Conserved strings in five Pauli strings on four qubits

Each site has a spin ½ with Pauli matrices X, Y, Z, and a string is a product of these. Find the lowest eigenvalue E₀, and the next, of
  (a) H = −2X₁ + 3Z₄ + 2X₁X₄ − 3X₃X₄ − X₁Z₂X₄
  (b) H = X₁ + Z₄ − 2X₁X₄ − X₃X₄ + 2X₁Z₂X₄
  (c) H = −4X₁ + 2Z₄ + X₁X₄ + 2X₃X₄ − 2X₁Z₂X₄

Lower bounds are rounded down. Percentages come from the rounded numbers as printed.

(a) A sum Σ aP of mutually anticommuting strings squares to Σ a², so it is at least −√(Σ a²). Splitting the terms into such groups,
  −3X₃X₄ + 3Z₄ ≥ −√(9 + 9) = −3√2
  −2X₁ + 2X₁X₄ − X₁Z₂X₄ ≥ −5 (term by term)
and E₀ ≥ −5 − 3√2 ≥ −9.2427.

The independent strings q₁ = X₁, q₂ = Z₂ and q₃ = X₁X₃ commute with each other and with every term, so each can be set to ±1. Since X₃X₄ = q₃·X₁X₄, X₁Z₂X₄ = q₂·X₁X₄, X₁ = q₁,
  H = −2q₁ + 3Z₄ + (2 − 3q₃ − q₂)X₁X₄.
Here Z₄ and X₁X₄ anticommute. In a sector their sum is traceless, and gives a square root with either sign.

Each row is a sector. Its lowest level is the constant, if any, minus the length of each vector of coefficients.
q₁ q₂ q₃ | constant | coefficients of Z₄, X₁X₄ | lowest level
+ + + | −2 | (3, −2) | −2 − √13 ≈ −5.606
+ + − | −2 | (3, 4) | −7
+ − + | −2 | (3, 0) | −5
+ − − | −2 | (3, 6) | −2 − 3√5 ≈ −8.708
− + + | 2 | (3, −2) | 2 − √13 ≈ −1.606
− + − | 2 | (3, 4) | −3
− − + | 2 | (3, 0) | −1
− − − | 2 | (3, 6) | 2 − 3√5 ≈ −4.708

Each choice of the q's and of the roots' signs holds one state. So E₀ = −2 − 3√5 ≈ −8.7082, with one state. The next level is −7, and the gap is −5 + 3√5 ≈ 1.7082. The first bound was 6.1% too low.

(b) Grouping the terms,
  2X₁Z₂X₄ + Z₄ ≥ −√(4 + 1) = −√5
  X₁ − 2X₁X₄ − X₃X₄ ≥ −4 (term by term)
and E₀ ≥ −4 − √5 ≥ −6.2361.

As before,
  H = q₁ + Z₄ + (−2 − q₃ + 2q₂)X₁X₄.

q₁ q₂ q₃ | constant | coefficients of Z₄, X₁X₄ | lowest level
+ + + | 1 | (1, −1) | 1 − √2 ≈ −0.414
+ + − | 1 | (1, 1) | 1 − √2 ≈ −0.414
+ − + | 1 | (1, −5) | 1 − √26 ≈ −4.099
+ − − | 1 | (1, −3) | 1 − √10 ≈ −2.162
− + + | −1 | (1, −1) | −1 − √2 ≈ −2.414
− + − | −1 | (1, 1) | −1 − √2 ≈ −2.414
− − + | −1 | (1, −5) | −1 − √26 ≈ −6.099
− − − | −1 | (1, −3) | −1 − √10 ≈ −4.162

Each choice of the q's and of the roots' signs holds one state. So E₀ = −1 − √26 ≈ −6.0990, with one state. The next level is −1 − √10, and the gap is −√10 + √26 ≈ 1.9367. The first bound was 2.2% too low.

(c) Grouping the terms,
  2X₃X₄ + 2Z₄ ≥ −√(4 + 4) = −2√2
  −4X₁ + X₁X₄ − 2X₁Z₂X₄ ≥ −7 (term by term)
and E₀ ≥ −7 − 2√2 ≥ −9.8285.

As before,
  H = −4q₁ + 2Z₄ + (1 + 2q₃ − 2q₂)X₁X₄.

q₁ q₂ q₃ | constant | coefficients of Z₄, X₁X₄ | lowest level
+ + + | −4 | (2, 1) | −4 − √5 ≈ −6.236
+ + − | −4 | (2, −3) | −4 − √13 ≈ −7.606
+ − + | −4 | (2, 5) | −4 − √29 ≈ −9.385
+ − − | −4 | (2, 1) | −4 − √5 ≈ −6.236
− + + | 4 | (2, 1) | 4 − √5 ≈ 1.764
− + − | 4 | (2, −3) | 4 − √13 ≈ 0.394
− − + | 4 | (2, 5) | 4 − √29 ≈ −1.385
− − − | 4 | (2, 1) | 4 − √5 ≈ 1.764

Each choice of the q's and of the roots' signs holds one state. So E₀ = −4 − √29 ≈ −9.3852, with one state. The next level is −4 − √13, and the gap is −√13 + √29 ≈ 1.7796. The first bound was 4.7% too low.